Ranking 4 shapes of H₆⁵⁺

Shape I: Sites 1–6 are fixed at (0,0,0), (0,1,0), (1,1,0), (1,1,1), (1,2,1) and (2,2,1), in units of 1.6.
Shape II: Sites 1–6 are fixed at (0,0,1), (0,1,1), (1,1,0), (1,1,1), (1,2,1) and (2,2,1), in units of 1.6.
Shape III: Sites 1–6 are fixed at (0,0,1), (0,1,1), (1,0,0), (1,0,1), (1,1,1) and (2,1,1), in units of 1.6.
Shape IV: Sites 1–6 are fixed at (0,0,0), (0,1,0), (0,1,1), (0,2,0), (1,1,1) and (2,1,1), in units of 1.6.
Each site holds a proton. An electron in ℝ³ has H = −½Δ − Σ Zᵢ/rᵢ in atomic units, Zᵢ being the 6 charges and rᵢ its distances to them. How do I, II, III and IV rank by the ground energy E, and by E + U with the nuclear repulsion U?

Bounds are rounded outwards (lower ones down, upper ones up). Differences and the percentage come from the printed bounds.

First, each one's point group, its repulsion, and the upper bound from an atomic orbital exp(−Zᵢrᵢ) on the best site:
I (C₂): U = 5/1.6 + 4/√5.12 + 3/√7.68 + 2/√15.36 + 1/4.8 is in [6.693942, 6.693943]. Site 3 feels the potential 2/1.6 + 2/2.26 + 1/2.77 ≈ 2.50, and gives E ≤ −2.82.
II (Cs): U = 5/1.6 + 5/√5.12 + 2/√7.68 + 2/√12.8 + 1/√20.48 is in [6.836384, 6.836385]. Site 4 feels the potential 3/1.6 + 2/2.26 ≈ 2.76, and gives E ≤ −3.02.
III (C₁): U = 6/1.6 + 5/√5.12 + 2/√7.68 + 1/3.2 + 1/√12.8 is in [7.273405, 7.273406]. Site 4 is as in II.
IV (Cs): U = 5/1.6 + 3/√5.12 + 2/√7.68 + 2/3.2 + 1/√12.8 + 2/√15.36 is in [6.587331, 6.587332]. Site 2 feels the potential 3/1.6 + 1/2.26 + 1/3.58 ≈ 2.60, and gives E ≤ −2.88.

By Lieb's monotonicity theorem, E can't fall if none of the 15 distances shrinks.
E(III) ≤ E(II): sending III's sites 1–6 to II's 2, 1, 3, 4, 5, 6 stretches R₂₅ from 1.6 to 3.58 and R₂₆ from 3.2 to 4.53.

Write E = −k²/2. Relative to −½Δ + k²/2, each k/rᵢ has the eigenvalue 1/n on the nth shell of Sturmians (hydrogen orbitals with exponent k) about its site. Raising these to 1/(N+1) past shell N can only strengthen the attraction, and dropping them only weaken it, so finite matrices enclose E (Birman–Schwinger). The table has these enclosures, and how many of the 6 pairs they order.
N | I | II | III | IV | by E | by E+U | time
2 | [−3.94, −2.11] | [−3.97, −2.18] | [−4.03, −2.33] | [−3.94, −2.09] | 0 | 0 | 0.1 s
4 | [−3.30, −3.00] | [−3.38, −3.13] | [−3.53, −3.35] | [−3.30, −3.00] | 2 | 3 | 0.2 s
6 | [−3.246, −3.199] | [−3.344, −3.305] | [−3.495, −3.465] | [−3.247, −3.196] | 5 | 5 | 0.5 s
8 | [−3.238, −3.220] | [−3.337, −3.321] | [−3.489, −3.475] | [−3.238, −3.219] | 5 | 6 | 2.1 s

N = 8 leaves open I/IV in E. The ground state is invariant under its point group, and the same shells give a floor ρ under the second invariant level. So an invariant Gaussian trial function with variance σ² has Temple's E ≥ ⟨H⟩ − σ²/(ρ − ⟨H⟩).
I: 339 functions (15 s) give E ≤ ⟨H⟩ ≤ −3.2315501 and σ² ≤ 3.03×10⁻⁵; with ρ = −2.32, E(I) ≥ −3.2315501 − 3.03×10⁻⁵/0.9115501 ≥ −3.231584.
IV: 441 functions (30 s) give E ≤ ⟨H⟩ ≤ −3.2316774 and σ² ≤ 3.28×10⁻⁵; with ρ = −2.66, E(IV) ≥ −3.2316774 − 3.28×10⁻⁵/0.5716774 ≥ −3.231735.

With the best bounds above, the differences in E are II − III in [0.138, 0.168], IV − II in [0.089, 0.106] and I − IV in [0.000093, 0.000185]. So III < II < IV < I. The widest enclosure is 6.6% of the least difference between III and I, 0.243416. Despite a smaller U, IV binds the electron better than I. The differences in E + U are I − IV in [0.106703, 0.106797], II − I in [0.036, 0.054] and III − II in [0.269, 0.300]. So IV < I < II < III.